A Delsarte–Yudin test of the cross-polytope in 10 dimensions as a ground state of 1/r⁶ on S⁹

N = 20 classical particles lie on the unit sphere in ℝ¹⁰, and r is the chord between two. The energy E sums 1/r⁶ over all 190 pairs, and E₀ is its minimum. The candidate is the vectors in ℝ¹⁰ with 1 entry ±1 and any others 0, normalized.

Bounds are rounded outwards (lower ones down, upper ones up).

A vector that shares j nonzero positions with a given one, i of them with the opposite sign, can be chosen in C(1, j) C(j, i) C(9, 1 − j) 2^(1 − j) ways, and the inner product is j − 2i.

With t = x·y = 1 − r²/2, a pair has f(t) = 1/(2 − 2t)³. The zonal polynomials of S⁹ are P₁ = t, P₂ = (10t² − 1)/9, P₃ = (4t³ − t)/3, P₄ = (56t⁴ − 24t² + 1)/33, … Decimals are calculated from unrounded values, and then rounded.
t | partners n | f | P₂ | P₃ | P₄
−1 | 1 | 1/64 | 1 | −1 | 1
0 | 18 | 1/8 | −1/9 | 0 | 1/33
So E/N = ½ Σ n f = 145/128. The candidate's structure factors S_k = 1 + Σ n P_k are S₁ = 0, S₂ = 0, S₃ = 0, S₄ = 28/11, so it's a 3-design. Any configuration's S_k are sums of squares, and for h = Σ c_k P_k,
2E/N = 20c₀ − h(1) + Σ n (f − h) + Σ_(k≥1) c_k S_k.
A bound needs h ≤ f and c₁, c₂, … ≥ 0.

Equality needs h to touch f at each of the candidate's values of t, tangentially except at −1. That takes degree 2, which the design's strength covers. The divided differences of f at −1, 0, 0 are
order 0: 1/64, 1/8, 1/8
order 1: 7/64, 3/8
order 2: 17/64
Newton's products expand as
t + 1 = 1 + P₁
(t + 1)t = 1/10 + P₁ + (9/10) P₂
So h = 97/640 + (3/8) P₁ + (153/640) P₂. The slack f − h = (1/64)(t + 1)t²(31 − 44t + 17t²)/(1 − t)³ is nonnegative on [−1, 1).

Hence E₀/N ≥ (20c₀ − h(1))/2 = (20 × 97/640 − 49/64)/2. Both slack sums vanish exactly on the candidate, so it is a ground state, and 1.13281 ≤ E₀/N ≤ 1.13282. Newton's products have no negative coefficient on P₁, P₂, …, so the proof works for every f with nonnegative derivatives: the candidate is universally optimal in Cohn and Kumar's sense.

Lower degrees give 1.01 (degree 1, contacts at −0.053).